Raising a lower bound one operator at a time: one C–N σ bond and two lone pairs of nitrosomethane with its C–N bond stretched to 1.95 Å, with one electron removed

Nitrosomethane (CH₃NO, SMILES CN=O), with its C–N bond stretched from 1.44 to 1.95 Å. We keep 6 electrons in 4 localized RHF/6-31G* orbitals, and freeze the other 18. Filled in the mean field: 1 = σ(C–N), 2 = sp(N), 3 = p(O). Empty: 4 = σ*(C–N).

Let a_p and b_p remove an up and a down electron from orbital p, and E_pq = a_p†a_q + b_p†b_q. Then H = Σ h_pq E_pq + ½ Σ (pq|rs) (E_pq E_rs − δ_qr E_ps) is defined by these rounded integrals, with h_pq = h_qp and (pq|rs) = (qp|rs) = (rs|pq). Any others are set to zero. That can drop small repulsion integrals, apart from their mean field, which we add to h. With that and the rounding, this H is only a model of the active space. Energies are in millihartree.
h11 = −2701, h22 = −3151, h33 = −2614, h44 = −2164, h12 = −188, h13 = −218, h14 = 518, h23 = 72, h24 = 23, h34 = −15
(11|11) = 580, (11|22) = 486, (11|33) = 317, (11|44) = 531, (22|22) = 800, (22|33) = 337, (22|44) = 456, (33|33) = 761, (33|44) = 324, (44|44) = 535
(12|12) = 41, (13|13) = 11, (14|14) = 170, (23|23) = 3, (24|24) = 41, (34|34) = 39
(11|12) = 47, (11|13) = 7, (11|14) = −62, (11|24) = −41, (11|34) = −45, (22|12) = −6, (22|13) = 32, (22|14) = −174, (22|24) = 20, (22|34) = −23, (33|12) = −9, (33|13) = 25, (33|14) = −71, (33|23) = −2, (33|24) = 14, (33|34) = 109, (44|12) = 28, (44|13) = −2, (44|14) = −18, (44|24) = −31, (44|34) = −44
(12|13) = −2, (12|14) = −11, (12|23) = 5, (12|24) = −39, (12|34) = −5, (13|14) = −37, (13|23) = −2, (13|24) = 5, (13|34) = 5, (14|23) = 3, (14|24) = −3, (14|34) = −15, (23|24) = −6, (24|34) = 7

Here we take one electron away, and keep the same orbitals and geometry.

E₀ is the lowest energy of this finite-basis H for N↑ = 3 up and N↓ = 2 down electrons. Write u_p = a_p†a_p and d_p = b_p†b_p for the occupations. ⟨H⟩ is linear in the moments, the expectation values of normal-ordered products, which make up the reduced density matrices (RDMs). As H is real, we can take the state to be real, so that a product and its adjoint have the same moment. Minimizing ⟨H⟩ over all values of the moments that meet a chosen set of necessary conditions is a semidefinite program, and gives a lower bound (the variational 2-RDM method, or bootstrap).

The N-representability conditions that we impose are:
- Sum rules: ⟨(N↑ − 3)X⟩ = ⟨(N↓ − 2)X⟩ = 0, where X is 1, a_p†a_q or b_p†b_q.
- Products of occupations have the moments of some probability distribution over determinants. Any other moment has the box bounds ±0.5.
- The square O†O has ⟨O†O⟩ ≥ 0 for every real combination O of the operators in a chosen basis, so that their moment matrix ⟨A†B⟩ is positive semidefinite. It has a block for each way of changing N↑ and N↓: a†a (with b†b and 1), a†b, b†a, aa, ba, bb, a†a†, a†b†, b†b†, a, b, a† and b†. Complete blocks give the P (pair), Q (hole pair) and G (particle–hole) conditions.

This H is small enough to diagonalize, so we do that first. To make a trial state, we take the main kets of the exact lowest state, and optimize and round their amplitudes. This trial state, which we don't normalize, gives an upper bound. In its kets, pq creates the singlet pair a_p†b_q† + a_q†b_p†, pp creates a_p†b_p†, and a lone p creates a_p†.
ψ = 500|22 33 1⟩ − 470|11 22 3⟩ − 328|11 33 2⟩ + 59|22 44 3⟩ + 54|14 33 2⟩ − 44|11 22 4⟩ − 27|22 34 1⟩ − 26|11 33 4⟩ + 26|33 44 2⟩ − 24|22 33 4⟩ + 20|14 22 3⟩ − 12|33 44 1⟩ − 11|22 44 1⟩ − 10|11 24 3⟩ + 9|11 44 2⟩ + 7|11 44 3⟩ + 7|13 44 2⟩ + 3|12 44 3⟩
Its energy is U ≈ −10008.423, and its correlation energy, counted from the determinant of its most occupied natural orbitals, is 20. The orbitals hold 1.55, 1.80, 1.61 and 0.04 electrons. By the gap we mean U minus the lower bound, and by a gain or loss a rise or fall of the lower bound. We also solve with complete blocks beforehand, and use that bound and E₀ to judge our progress and decide when to stop.

We start with the operators that come nearest to annihilating ψ, those whose ⟨A†A⟩ in ψ is under 0.2 times its average over all states with this number and spin:
Block a†a: a1†a2, a1†a3, a1†a4, a2†a1, a2†a3, a2†a4, a3†a1, a3†a2, a3†a4, u4, b1†b4, b2†b4, b3†b4, d4
Block a†b: all but a4†b1, a4†b2 and a4†b3
Block b†a: b1†a4, b2†a4, b3†a4, b4†a4
Block aa: a4a1, a4a2, a4a3
Block ba: b4a1, b4a2, b4a3, b1a4, b2a4, b3a4, b4a4
Block bb: b4b1, b4b2, b4b3
Block a†b†: all but a4†b1†, a4†b2†, a4†b3† and a4†b4†
Block b†b†: b1†b2†, b1†b3†, b2†b3†
Block a: a4
Block b: b4
Block a†: all but a4†
The bound is then −11353.

At each step we look for single operators or small groups that would rule out the current minimizer, and shortlist them, mainly by cheap estimates that use ψ. We try each candidate by solving again, and keep the one that raises the bound most per operator. Those that we show or work through are picked afterwards: the winner, and a sample that favours large gains and violations. Choices are made before rounding, and ties or very near ties are broken arbitrarily. Gains, losses and computed bounds follow from the rounded gaps, so a very small gain or loss shows as zero. Moments, matrix entries, weights and other diagnostics are each rounded from unrounded values, so they can disagree in the last digits, or show as zero when small. Numbers are computed in floating point unless they are called proved. Proved bounds are rounded outwards, and the windows between them come from the printed numbers, as do percentages. By the minimizer we mean the optimal moments, taken near their analytic centre if they aren't unique.

In tables, O combines the new operators, and perhaps some already in the basis, so that its square has a negative average at the minimizer.

Steps 1 to 5, showing only what we keep:
step | gap | add | O | ⟨O†O⟩ | in ψ | gain
1 | 1345 | a4†b1 | a4†b1 + 0.8 a1†b2 + 0.8 a2†b2 − 0.8 a2†b3 + 0.8 a4†b4 | −2.2 | 0.47 | 498
2 | 847 | a4†b3 | a4†b3 − 0.7 a2†b4 − 0.7 a3†b4 | −1.4 | 0.59 | 349
3 | 498 | a4†b2 | a4†b2 + 0.8 a1†b1 − 0.8 a1†b3 − 0.8 a2†b4 − 0.8 a3†b4 | −2.2 | 0.93 | 274
4 | 223.7 | d3 | b1†b4 + 0.7 d3 | −0.51 | 0.28 | 101.5
5 | 122.2 | b2†b1 | b2†b1 − b3†b4 | −1.0 | 0.24 | 71.0

The dual solution is a certificate: it writes ⟨H⟩ as the bound plus nonnegative terms, such as weighted squares. A term's slack is its value in ψ, so the slacks add up to the gap and show where the bound, or ψ, falls short. In a tight certificate, an operator's square can therefore have a large weight only if the operator nearly annihilates ψ. A certificate's split into squares isn't unique, so squares that we quote in different places can come from different splits.

Step 6. The gap is 51.2. We try 29 candidates, and show 10.
Slack in each block or other part of the certificate, leaving out any that rounds to zero: box bounds 24, a†a 12, a†b 12, a†b† 3.
Terms with most slack, taking at most one from each block: the square of b1†b4 − 0.74 b2†b1 + 0.71 d3 + 0.55 a3†a4 + … with weight 147 has 11; 20(0.5 − ⟨b1†b4†b3b2⟩) has 10.
add | O | ⟨O†O⟩ | in ψ | gain
b1†b2 | b3†b4 − 0.8 b1†b2 | −0.65 | 0.30 | 24.4
b1†b3 | b2†b4 + 0.8 b1†b3 | −0.67 | 0.29 | 18.4
b2†b3 | b2†b4 + 0.7 b2†b3 | −0.51 | 0.094 | 8.4
b3†b2 | b1†b4 − 0.7 b3†b2 | −0.46 | 0.15 | 2.1
b1†a2 | b2†a4 + 0.6 b1†a4 + 0.5 b1†a2 | −0.033 | 0.10 | 0.3
b2b1, b3b1, b3b2 | b4b1 − b3b2 + 0.7 b3b1 − 0.4 b2b1 | −2.3 | 0.02 | 31.1
b3b1 | b4b1 + 0.7 b3b1 | −0.52 | 0.084 | 8.4
b3b2 | b4b1 − 0.8 b3b2 | −0.68 | 0.28 | 16.9
a4†b1† | a2†b2† + 0.7 a3†b1† − 0.6 a4†b1† | −0.077 | 0.11 | 7.3
b1†b4† | b2†b3† − 0.8 b1†b4† | −0.68 | 0.28 | 16.9
We keep b1†b2, which moves an electron from sp(N) to σ(C–N). The new certificate has b1†b2 in the square of b2†b4 + 0.9 a2†a4 + 0.7 a3†a4 − 0.45 b1†b2 + …, with weight 77.

Step 7. The gap is 26.82. We try 29 candidates, and show 11.
Terms with most slack: 18(0.5 + ⟨d1b3†b4⟩) has 9; the square of a2†b4 − 0.82 a3†b2 + 0.69 a2†b2 − 0.66 a1†b3 + … with weight 138 has 5.
(a) The minimizer has ⟨b1†b2†b4b3⟩ = −0.5 (−0.04 in ψ; coefficient 4 in ⟨H⟩, counting every term with this moment), ⟨d1d2⟩ = 0.40 and ⟨d3d4⟩ = 0.01. For O = b4b3 + 0.7 b2b1,
⟨O†O⟩ = ⟨d3d4⟩ + 0.49⟨d1d2⟩ + 1.4⟨b1†b2†b4b3⟩ = 0.01 + 0.20 − 0.70 = −0.49, against 0.13 in ψ.
Adding b2b1 would constrain ⟨b1†b2†b4b3⟩, whose box-bound term has slack 1.8. It gains 2.61.
(b) The minimizer has ⟨d2b3†b4⟩ = 0.45 (−0.04 in ψ; coefficient −34 in ⟨H⟩), ⟨d2⟩ = 0.82 and ⟨d4⟩ = 0.03. For O = b3†b4 − 0.5 d2,
⟨O†O⟩ = [⟨d4⟩ − ⟨d3d4⟩] + 0.25⟨d2⟩ − ⟨d2b3†b4⟩ = 0.02 + 0.21 − 0.45 = −0.22, against 0.25 in ψ.
Adding d2 gains 13.19.
(c) The minimizer has ⟨d1b3†b4⟩ = −0.5 (−0.01 in ψ; coefficient −16 in ⟨H⟩), ⟨d1d3⟩ = 0.17 and ⟨d1d4⟩ = 0.00. For O = b4b1 + 0.8 b3b1,
⟨O†O⟩ = ⟨d1d4⟩ + 0.64⟨d1d3⟩ + 1.6⟨d1b3†b4⟩ = 0.00 + 0.11 − 0.80 = −0.69, against 0.11 in ψ.
Adding b3b1 would constrain ⟨d1b3†b4⟩, whose box-bound term has slack 8.9. It gains 8.90.
Gains from other candidates: d1 → 10.48; b1†b3 → 8.29; b2†b3 → 10.21; b1†a2 and b3†a2 → 1.19; b3b2 → 8.64; a4†b2† → 7.36; b1†b4† → 8.64; b2†b4† → 8.90.
We keep d2, which counts the down electrons in sp(N).

Step 8. The gap is 13.63. We try 30 candidates, and show 7.
Slack by part: box bounds 1.8, a†a 5.7, a†b 3.9, bb 0.1, a†b† 2.1.
Terms with most slack: the square of a3†a4 + 0.89 b2†b4 − 0.66 a2†a4 + 0.51 a1†a4 + … with weight 104 has 3.1; the square of a1†b4 + 0.8 a2†b4 − 0.45 a4†b1 + 0.38 a1†b1 + … with weight 299 has 2.3.
The minimizer has ⟨u3d3⟩ = 0.57 (0.61 in ψ) and ⟨d1⟩ = 0.60 (0.56 in ψ). For A = a2†b2†, B = a3†b3†, C = a2†b1† and D = a4†b1†,
⟨A†A⟩ = 1 − ⟨u2⟩ − ⟨d2⟩ + ⟨u2d2⟩ = 0.001
⟨A†B⟩ = ⟨a2†b2†b3a3⟩ = 0.000, ⟨B†B⟩ = 1 − ⟨u3⟩ − ⟨d3⟩ + ⟨u3d3⟩ = 0.001
⟨A†C⟩ = −⟨b1†b2⟩ + ⟨u2b1†b2⟩ = −0.001, ⟨B†C⟩ = ⟨a2†b1†b3a3⟩ = −0.001, ⟨C†C⟩ = 1 − ⟨u2⟩ − ⟨d1⟩ + ⟨u2d1⟩ = 0.005
⟨A†D⟩ = ⟨a2†b2†b1a4⟩ = 0.047, ⟨B†D⟩ = ⟨a3†b3†b1a4⟩ = 0.048, ⟨C†D⟩ = −⟨a2†a4⟩ + ⟨d1a2†a4⟩ = 0.050, ⟨D†D⟩ = 1 − ⟨u4⟩ − ⟨d1⟩ + ⟨u4d1⟩ = 0.38
So O = A + B + 0.9C − 0.4D has ⟨O†O⟩ = −0.049, against 0.033 in ψ.
Adding a4†b1† gains 4.13.
Other candidates:
add | O | ⟨O†O⟩ | in ψ | gain
b3†b1 | b2†b4 + 0.7 b3†b1 | −0.49 | 0.13 | 3.47
b2b1 | b4b3 + 0.7 b2b1 | −0.50 | 0.13 | 1.91
a4†b1†, a4†b3† | a2†b2† − a4†b1† − a4†b3† | −0.25 | 0.018 | 5.42
a4†b2† | a2†b2† − 0.7 a1†b2† + 0.5 a4†b2† | −0.049 | 0.019 | 4.10
a4†b4† | a2†b2† + 0.9 a1†b1† + 0.6 a1†b3† + 0.2 a4†b4† | −0.016 | 0.012 | 3.18
b3†b4† | b1†b2† + 0.7 b3†b4† | −0.50 | 0.13 | 1.91
We keep a4†b1†, which puts a pair into σ(C–N) and σ*(C–N). To see why a3†b3† and a4†b1† go together, note that a3†b3†|11 22 4⟩ = −a4†b1†|22 33 1⟩. These kets have amplitudes −44 and 500 in ψ, so they cancel in a3†b3† − 0.088 a4†b1†. Its square averages to 0.00055 in ψ, against 0.0036 for a3†b3† alone. The new certificate has a4†b1† in the square of a2†b2† + 0.96 a3†b3† + 0.52 a2†b1† − 0.17 a4†b1† + …, with weight 190, and its cross terms with a4†b1† supply −66 of the coefficient −78 of ⟨a2†b2†b1a4⟩ in ⟨H⟩.

Step 9. The gap is 9.50. We try 29 candidates, and show 11.
Slack by part: box bounds 1.8, a†a 4.5, a†b 2.4, a†b† 0.7, b†b† 0.1.
The minimizer has ⟨d1b3†b4⟩ = −0.075 (−0.01 in ψ; coefficient −16 in ⟨H⟩), ⟨d2b3†b4⟩ = 0.026 (−0.04 in ψ; coefficient −34 in ⟨H⟩), ⟨d1⟩ = 0.594, ⟨d2⟩ = 0.78, ⟨d4⟩ = 0.029, ⟨d1d2⟩ = 0.374, ⟨d3d4⟩ = 0.005, ⟨b1†b2⟩ = 0.290 and ⟨b1†b3†b4b2⟩ = −0.019. For O = b3†b4 + 0.6 b2†b1 + 0.4 d1 − 0.4 d2,
⟨O†O⟩ = [⟨d4⟩ − ⟨d3d4⟩] + 0.36[⟨d1⟩ − ⟨d1d2⟩] + 0.16⟨d1⟩ + 0.16⟨d2⟩ + 1.2⟨b1†b3†b4b2⟩ + 0.8⟨d1b3†b4⟩ − 0.8⟨d2b3†b4⟩ − 0.48⟨b1†b2⟩ − 0.32⟨d1d2⟩ = 0.323 (diagonal) − 0.362 (cross terms) = −0.039, against 0.043 in ψ.
Adding d1 gains 1.60.
Other candidates:
add | O | ⟨O†O⟩ | in ψ | gain
u1 | b3†b4 + 0.8 u1 − 0.8 d2 − 0.5 b1†b2 | −0.056 | 0.018 | 1.59
u3 | b3†b4 + 0.8 u3 − 0.8 d2 − 0.5 b1†b2 | −0.053 | 0.021 | 1.42
b3†b1 | b2†b4 + 0.7 b3†b1 | −0.50 | 0.13 | 2.34
b3†b2 | b1†b4 − 0.7 b3†b2 | −0.49 | 0.15 | 2.38
b1†a3, b2†a3, b3†a3 | b1†a3 + 0.7 b3†a3 + 0.5 b2†a3 | −0.11 | 0.029 | 0.46
b2b1 | b4b3 + 0.7 b2b1 | −0.51 | 0.13 | 1.91
a4†b3† | a4†b1† + a4†b3† | −0.091 | 0.016 | 1.29
a4†b4† | a1†b1† + 0.8 a2†b2† + 0.7 a1†b3† + 0.2 a4†b4† | −0.018 | 0.010 | 1.94
b2†b4† | b2†b3† − 0.3 b2†b4† | −0.015 | 0.014 | 0.80
b3†b4† | b1†b2† + 0.7 b3†b4† | −0.51 | 0.13 | 1.91
We keep b3†b2, which moves an electron from sp(N) to p(O). The operator b3†b2 + 0.9 b1†b2 puts an electron into the combination of orbitals φ3 + 0.9φ1 (where φ_p is orbital p), which already holds 0.98 down electrons. So its square averages to only 0.026 in ψ, against 0.38 for b3†b2 alone. The new certificate has b3†b2 in the square of a3†a4 − 0.96 a2†a4 + 0.8 b2†b1 + 0.55 b1†b2 + 0.47 b3†b2 + …, with weight 13.

Step 10. The gap is 7.12. We try 30 candidates, and show 13.
Slack by part: a†a 4.2, a†b 2.0, bb 0.1, a†b† 0.8.
Terms with most slack: the square of a3†a4 + 0.88 b2†b4 − 0.67 a2†a1 + 0.65 b1†b4 + … with weight 135 has 2.6; the square of a1†b4 + 0.5 a2†b4 + 0.28 a1†b1 − 0.28 a4†b1 + … with weight 622 has 0.9.
(a) The minimizer has ⟨d2b3†b4⟩ = 0.029 (−0.04 in ψ; coefficient −34 in ⟨H⟩), ⟨d2⟩ = 0.81, ⟨d3⟩ = 0.60, ⟨d4⟩ = 0.028, ⟨d2d3⟩ = 0.41, ⟨d2d4⟩ = 0.012, ⟨b2†b3⟩ = −0.26, ⟨b2†b4⟩ = −0.04 and ⟨b3†b4⟩ = −0.041. For O = b2†b4 + 0.6 b2†b3 + 0.2 d2,
⟨O†O⟩ = [⟨d4⟩ − ⟨d2d4⟩] + 0.36[⟨d3⟩ − ⟨d2d3⟩] + 0.04⟨d2⟩ + 1.2[⟨b3†b4⟩ − ⟨d2b3†b4⟩] + 0.4⟨b2†b4⟩ + 0.24⟨b2†b3⟩ = 0.016 + 0.068 + 0.032 − 0.084 − 0.016 − 0.062 = −0.046, against 0.023 in ψ.
Adding b2†b3 gains 0.60.
(b) The minimizer has ⟨d2⟩ = 0.806, ⟨d1d2⟩ = 0.38, ⟨d3d4⟩ = 0.005, ⟨b1†b2⟩ = 0.278 and ⟨b1†b4†b3b2⟩ = −0.027. For O = b3†b4 − 0.8 d2 − 0.4 b1†b2 + 0.8,
⟨O†O⟩ = [⟨d4⟩ − ⟨d3d4⟩] + 0.64⟨d2⟩ + 0.16[⟨d2⟩ − ⟨d1d2⟩] + 0.64 − 1.6⟨d2b3†b4⟩ − 0.8⟨b1†b4†b3b2⟩ + 1.6⟨b3†b4⟩ − 1.28⟨d2⟩ − 0.64⟨b1†b2⟩ = 1.247 (diagonal) − 1.300 (cross terms) = −0.053, against 0.023 in ψ.
Adding the constant gains 1.75.
Gains from other candidates: u1 → 1.73; u2 → 1.54; a4†a1 → 1.51; d1 → 1.75; b1†b3 → 1.25; b4†b2 → 0.81; b2b1 → 0.38; b2b1 and b3b1 → 0.82; a4†b4† → 1.67; b1†b4† → 0.69; b1†b4† and b3†b4† → 0.71.
We keep the constant.

Step 11. The gap is 5.37. We try 27 candidates, and show 9.
add | O | ⟨O†O⟩ | in ψ | gain
a4†a1 | b1†b4 + 0.6 b3†b4 − 0.2 d2 + 0.14 a4†a1 + 0.3 | −0.0075 | 0.0066 | 2.27
a4†a1, b2†b3, b4†b1 | b1†b4 − 0.5 b2†b3 − 0.3 d2 + 0.3 d3 + 0.1 a4†a1 + 0.1 b4†b1 | −0.0092 | 0.015 | 2.95
b1†b3 | b2†b4 + 0.6 d3 + 0.5 b1†b3 + 0.5 b1†b4 + 0.3 d4 − 0.5 | −0.0060 | 0.0095 | 0.09
b4†b2 | a2†a4 − 0.7 b2†b1 + 0.5 d3 − 0.4 b1†b2 + 0.1 b4†b2 | −0.0029 | 0.0068 | 0.68
b4†b3 | a2†a4 − 0.8 a1†a4 − 0.3 b1†b4 − 0.2 b1†b2 − 0.1 b4†b3 | −0.0027 | 0.0058 | 0.33
b3b1 | b4b3 − 0.2 b3b1 | −0.0038 | 0.0027 | 0.20
b3b2 | b4b3 − 0.15 b3b2 | −0.0041 | 0.0025 | 0.20
a4†b4† | a1†b1† + 0.7 a1†b2† + 0.7 a2†b2† + 0.1 a4†b4† | −0.010 | 0.0017 | 1.59
b2†b4† | b1†b2† + 0.2 b2†b4† | −0.0038 | 0.0027 | 0.20
We keep a4†a1, which moves an electron from σ(C–N) to σ*(C–N).

Step 12. The gap is 3.10. We try 26 candidates, and show 6.
Slack by part: a†a 1.54, a†b 1.05, bb 0.02, a†b† 0.47, b†b† 0.02.
Terms with most slack: the square of b2†b4 + 0.85 a3†a4 + 0.53 d3 + 0.51 b1†b4 + … with weight 133 has 0.9; the square of a2†b4 − 0.93 a3†b4 + 0.65 a4†b3 − 0.58 a4†b1 + … with weight 116 has 0.7.
add | O | ⟨O†O⟩ | in ψ | gain
b3b1 | b4b3 + 0.3 b4b2 − 0.16 b3b1 | −0.0014 | 0.0011 | 0.09
a4†b2†, a4†b3†, a4†b4† | a4†b1† − 0.8 a2†b2† + 0.6 a4†b2† + 0.6 a4†b3† − 0.1 a4†b4† | −0.017 | 0.0019 | 2.13
a4†b3† | a3†b3† + 0.5 a3†b1† + 0.5 a4†b3† + 0.4 a4†b1† | −0.0049 | 0.0022 | 0.62
a4†b4† | a1†b1† + 0.9 a1†b3† + 0.9 a2†b2† + 0.2 a4†b4† | −0.011 | 0.0082 | 1.25
b2†b4† | b1†b2† − 0.3 b1†b3† + 0.16 b2†b4† | −0.0014 | 0.0011 | 0.09
b3†b4† | b1†b2† − 0.3 b1†b3† + 0.1 b3†b4† | −0.00086 | 0.00086 | 0.04
We keep a4†b4†, which puts a pair into σ*(C–N). The new certificate has a4†b4† in the square of a2†b2† − 0.89 a1†b4† + 0.88 a1†b1† + 0.19 a4†b4† + …, with weight 151, and its cross terms with a4†b4† supply 52 of the coefficient 340 of ⟨a1†b1†b4a4⟩ in ⟨H⟩.

Step 13. The gap is 1.849. We try 25 candidates, and show 7.
Terms with most slack: the square of b1†b4 + 0.96 a3†a4 + 0.68 b2†b4 − 0.66 d4 + … with weight 135 has 0.72; the square of a4†b3 − a4†b1 + 0.7 a4†b2 + 0.48 a4†b4 + … with weight 91 has 0.26.
(a) The minimizer has ⟨u1u4⟩ = 0.0094 (0.0065 in ψ) and ⟨d2a1†a4⟩ = −0.025 (−0.031 in ψ; coefficient −348 in ⟨H⟩). For A = a1†a4, B = d2, C = b4†b1 and D = 1,
⟨A†A⟩ = ⟨u4⟩ − ⟨u1u4⟩ = 0.01483
⟨A†B⟩ = ⟨d2a1†a4⟩ = −0.0249, ⟨B†B⟩ = ⟨d2⟩ = 0.803
⟨A†C⟩ = ⟨a1†b1†b4a4⟩ = −0.0673, ⟨B†C⟩ = ⟨d2b1†b4⟩ = −0.029, ⟨C†C⟩ = ⟨d1⟩ − ⟨d1d4⟩ = 0.564
⟨A†D⟩ = ⟨a1†a4⟩ = −0.0580, ⟨B†D⟩ = ⟨d2⟩ = 0.803, ⟨C†D⟩ = ⟨b1†b4⟩ = −0.060, ⟨D†D⟩ = 1
So O = A − 0.15B + 0.13C + 0.2D has ⟨O†O⟩ = −0.0010, against 0.00093 in ψ.
Adding b4†b1 gains 0.695.
(b) The minimizer has ⟨u3d3⟩ = 0.609 (0.614 in ψ) and ⟨a3†b3†b2a4⟩ = −0.0278 (−0.0252 in ψ; coefficient 0 in ⟨H⟩). For A = a3†b3†, B = a4†b2† and C = a4†b1†,
⟨A†A⟩ = 1 − ⟨u3⟩ − ⟨d3⟩ + ⟨u3d3⟩ = 0.0037
⟨A†B⟩ = ⟨a3†b3†b2a4⟩ = −0.0278, ⟨B†B⟩ = 1 − ⟨u4⟩ − ⟨d2⟩ + ⟨u4d2⟩ = 0.1862
⟨A†C⟩ = ⟨a3†b3†b1a4⟩ = 0.0359, ⟨B†C⟩ = −⟨b1†b2⟩ + ⟨u4b1†b2⟩ = −0.2765, ⟨C†C⟩ = 1 − ⟨u4⟩ − ⟨d1⟩ + ⟨u4d1⟩ = 0.422
So O = A + 0.6B + 0.3C has ⟨O†O⟩ = −0.0026, against 0.0010 in ψ.
Adding a4†b2† gains 0.684.
Gains from other candidates: a4†a2 → 0.160; a4†a3 → 0.050; b3b1 → 0.072; a1†a2†, a1†a4† and a2†a4† → 0.170; b2†b4† → 0.072.
We keep b4†b1, which moves an electron from σ(C–N) to σ*(C–N).

Step 14. The gap is 1.154. We try 24 candidates.
Terms with most slack: the square of a3†a4 + 0.69 a1†a4 + 0.64 b1†b4 + 0.49 b2†b4 + … with weight 198 has 0.38; the square of a4†b1 − 0.85 a4†b3 − 0.59 a4†b2 − 0.5 a1†b4 + … with weight 141 has 0.15.
As a check, we then solve for each operator not yet in block a†a, with these gains: u1 → 0.120; u2 → 0.023; u3 → 0.134; a4†a2 → 0.154; a4†a3 → 0.090; d1 → 0.000; b1†b3 → 0.082; b2†b3 → 0.118; b3†b1 → 0.105; b4†b2 → 0.171; b4†b3 → 0.113.
And for each not yet in block bb: b2b1 → 0.036; b3b1 → 0.067; b3b2 → 0.068.
And for each not yet in block a†b†: a4†b2† → 0.460; a4†b3† → 0.236.
And for each not yet in block b†b†: b1†b4† → 0.068; b2†b4† → 0.067; b3†b4† → 0.036.
The best of these is also the best of our candidates. We keep a4†b2†, which puts a pair into sp(N) and σ*(C–N). The operator a4†b2† + 0.7 a4†b1† puts an electron into the combination of orbitals φ2 + 0.7φ1, which already holds 0.99 down electrons. So its square averages to only 0.0090 in ψ, against 0.19 for a4†b2† alone. The new certificate has a4†b2† in the square of a4†b2† − 0.89 a3†b2† − 0.82 a3†b1† + 0.67 a4†b1† + …, with weight 77, and its cross terms with a4†b2† supply −103 of the coefficient −376 of ⟨b1†b2⟩ in ⟨H⟩.

Step 15. The gap is 0.694. We try 23 candidates, and show 6.
Terms with most slack: the square of a1†a4 + b1†b4 + 0.61 a3†a4 + 0.69 + … with weight 169 has 0.25; the square of a4†b1 − 0.8 a4†b3 − 0.67 a1†b4 + 0.57 a3†b1 + … with weight 147 has 0.09.
add | O | ⟨O†O⟩ | in ψ | gain
u3, b1†b3, b3†b1 | b3†b1 + d4 − 0.94 u3 + 0.9 b1†b3 + 0.6 b1†b2 | −0.0052 | 0.011 | 0.288
b4†b2 | (no short one found with round coefficients and a sizeable violation) | – | – | 0.137
b3b1 | b4b3 + 0.7 b4b1 + 0.5 b4b2 − 0.08 b3b1 | −0.00027 | 0.0011 | 0.006
b3b2 | b4b3 + 0.7 b4b1 + 0.4 b4b2 − 0.06 b3b2 | −0.00025 | 0.0011 | 0.005
a1†a2†, a1†a4† | a1†a2† − a1†a4† | −0.0024 | 0 | 0.069
a4†b3† | a4†b3† + 0.9 a4†b1† − 0.1 a4†b4† | −0.0053 | 0.0018 | 0.131
We keep b4†b2, which moves an electron from sp(N) to σ*(C–N).

Step 16. The gap is 0.557. We try 21 candidates, and show 6.
Slack by part: a†a 0.42, a†b 0.09, bb 0.01, a†b† 0.03, b†b† 0.01.
add | O | ⟨O†O⟩ | in ψ | gain
a4†a3, b3†b1 | a2†a3 − b3†b1 + 0.94 d2 + 0.94 d3 + 0.08 a4†a3 − 0.94 | −0.0014 | 0.0035 | 0.246
b3†b1 | a1†a4 − 0.19 b3†b1 + 0.17 d3 − 0.14 u4 + 0.13 b4†b1 + 0.05 d2 | −0.00016 | 0.00057 | 0.056
b3b1 | b4b3 + 0.8 b4b1 + 0.5 b4b2 − 0.1 b3b1 | −0.00025 | 0.0013 | 0.005
a1†a2†, a1†a4† | a1†a2† − a1†a4† | −0.0018 | 0 | 0.042
a2†a3†, a3†a4† | a2†a3† − a3†a4† | −0.0018 | 0 | 0.042
a4†b3† | a4†b3† + 0.94 a4†b1† − 0.1 a4†b4† | −0.0029 | 0.0013 | 0.150
We keep a4†b3†, which puts a pair into p(O) and σ*(C–N). The operator a4†b3† + 0.9 a4†b1† puts an electron into the combination of orbitals φ3 + 0.9φ1, which already holds 0.98 down electrons. So its square averages to only 0.013 in ψ, against 0.37 for a4†b3† alone. The new certificate has a4†b3† in the square of a3†b3† + 0.88 a4†b3† + 0.63 a4†b1† − 0.56 a1†b2† + …, with weight 113, and its cross terms with a4†b3† supply −125 of the coefficient −436 of ⟨b1†b3⟩ in ⟨H⟩.

Step 17. The gap is 0.407. We try 22 candidates, and show 7.
Terms with most slack: the square of b1†b4 + 0.83 a1†a4 + 0.64 a3†a4 − 0.57 a3†a1 + … with weight 140 has 0.17.
add | O | ⟨O†O⟩ | in ψ | gain
u1 | (no short one found with round coefficients and a sizeable violation) | – | – | 0.105
b2b1 | b4b1 + 0.85 b4b3 + 0.4 b4b2 + 0.04 b2b1 | −0.00010 | 0.0013 | 0.001
b3b2 | b4b3 + 0.9 b4b1 + 0.4 b4b2 − 0.06 b3b2 | −0.00039 | 0.0013 | 0.003
a1†a3†, a1†a4† | a1†a3† − a1†a4† | −0.0011 | 0 | 0.046
a1†a3†, a3†a4† | a1†a3† − a3†a4† | −0.00072 | 0 | 0.061
b1†b4† | b1†b2† + 0.9 b2†b3† − 0.4 b1†b3† − 0.06 b1†b4† | −0.00039 | 0.0013 | 0.003
b2†b4† | b2†b3† + 0.9 b1†b2† − 0.48 b1†b3† + 0.07 b2†b4† | −0.00017 | 0.0013 | 0.001
We keep u1, which counts the up electrons in σ(C–N). Note that u1|22 33 1⟩ = |22 33 1⟩. So this ket of ψ is annihilated by u1 − 1. Its square averages to 0.014 in ψ, against 1.0 for u1 alone. The new certificate has u1 in the square of b1†b4 + 0.9 a1†a4 + 0.78 a2†a1 + 0.69 u1 − 0.28 + …, with weight 103.

Step 18. The gap is 0.302. We try 15 candidates.
Terms with most slack: the square of a1†a4 + 0.97 b1†b4 − 0.61 a3†a1 + 0.58 a3†a4 + … with weight 132 has 0.12.
As a check, we then solve for each operator not yet in block a†a, with these gains: u2 → 0.011; u3 → 0.011; a4†a2 → 0.067; a4†a3 → 0.018; d1 → 0.000; b1†b3 → 0.022; b2†b3 → 0.079; b3†b1 → 0.038; b4†b3 → 0.036.
The best of these is also the best of our candidates. We keep b2†b3, which moves an electron from p(O) to sp(N).

With 18 operators added, the bound is −10008.646 and the gap is 0.223. We stop here, because little is left to gain in this way.

Gains from completing one block: a†a → 0.166; b†a → 0.000; aa → 0.000; ba → 0.000; bb → 0.033; a†a† → 0.087; b†b† → 0.033.
Completing every block, which gives all of P, Q and G, would leave a gap of 0.039. Adding the T1 and T2 conditions as well, ⟨O†O + OO†⟩ ≥ 0 for every cubic O, would leave 0.021.

To see which of the first 17 choices still matter, we take each out of the final basis in turn:
operators | gain when added | loss if removed now
a4†b1 | 498 | 11.87
a4†b3 | 349 | 6.54
a4†b2 | 274 | 1.237
d3 | 101.5 | 0.131
b2†b1 | 71.0 | 0.176
b1†b2 | 24.4 | 10.25
d2 | 13.19 | 0.307
a4†b1† | 4.13 | 0.418
b3†b2 | 2.38 | 0.060
1 | 1.75 | 0.088
a4†a1 | 2.27 | 0.344
a4†b4† | 1.25 | 0.571
b4†b1 | 0.695 | 0.503
a4†b2† | 0.460 | 0.280
b4†b2 | 0.137 | 0.103
a4†b3† | 0.150 | 0.131
u1 | 0.105 | 0.099

A cheaper search takes the candidate with the highest score per operator at each step, without trying the others. Let −v be the lowest eigenvalue that the candidate's block would have at the minimizer, and s the average in ψ of that eigenvector's square. From the same start, each score picks up to 13 operators, and stops sooner if it finds no candidate that fits. These are its picks, and the gap after each:
By the violation v: a4†b3 → 1062; a4†b1 → 498; a4†b2 → 223.7; b3b1 → 149.9; b3b2 → 49.3; b2b1 → 45.9; a4†b3† → 19.78; a4†b2† → 11.45; a4†b1† → 6.66; a4†b4† → 5.48; b1†b2 → 4.04; a4†a1 → 3.17; b2†b1 → 1.917.
By the relative violation v/(v + s): a4†b2† → 1091; a4†b3† → 875; a4†b1† → 502; b3b1 → 430; b2b1 → 361; b3b2 → 312; a4†b1 → 131.0; a4†b3 → 59.0; a4†b2 → 6.66; a4†b4† → 5.48; d1 → 5.36; b2†b3 → 4.12; d2 → 3.62.
By their product v²/(v + s): a4†b3 → 1062; a4†b1 → 498; a4†b2 → 223.7; b3b1 → 149.9; b3b2 → 49.3; b2b1 → 45.9; a4†b1† and a4†b3† → 9.87; a4†b2† → 6.66; a4†b4† → 5.48; b1†b2 → 4.04; a4†a1 and b2†b1 → 1.917.
The search above left 1.154 after 13 operators.

The sum-of-squares certificate for the conditions that we chose, rounded to rational numbers and verified in exact arithmetic, proves E₀ ≥ −10008.646. These are some of its main squares:
weight | operator | slack
381 | a1†b4 + 0.31 a1†b1 − 0.22 a4†b1 + 0.15 a2†b3 + … | 0.002
278 | a1†a4 + 0.5 b1†b4 − 0.47 d2 + 0.39 a2†a1 + … | 0.072
203 | a3†a4 − 0.42 a2†a1 + 0.35 b1†b4 + 0.42 + … | 0.049
181 | a4†b2† − 0.63 a3†b1† + 0.61 a4†b1† − 0.28 a1†b1† + … | 0.002
157 | a3†b1 + 0.43 a4†b4 − 0.37 a3†b3 − 0.29 a2†b1 + … | 0.002
81 | a4†b3† + 0.95 a4†b1† + 0.59 a2†b4† − 0.28 a1†b3† + … | 0.001
Note that a1†b4|22 44 3⟩ = −a4†b1|11 22 3⟩. These kets have amplitudes 59 and −470 in ψ, so they cancel in a1†b4 − 0.13 a4†b1. Its square averages to 0.00050 in ψ, against 0.0070 for a1†b4 alone.

With the trial state, we have proved −10008.646 ≤ E₀ ≤ −10008.422, a window of 0.224, or 1.1% of ψ's correlation energy. Our earlier diagonalization gave E₀ ≈ −10008.444, so the lower bound is off by 0.202 and the upper by 0.022.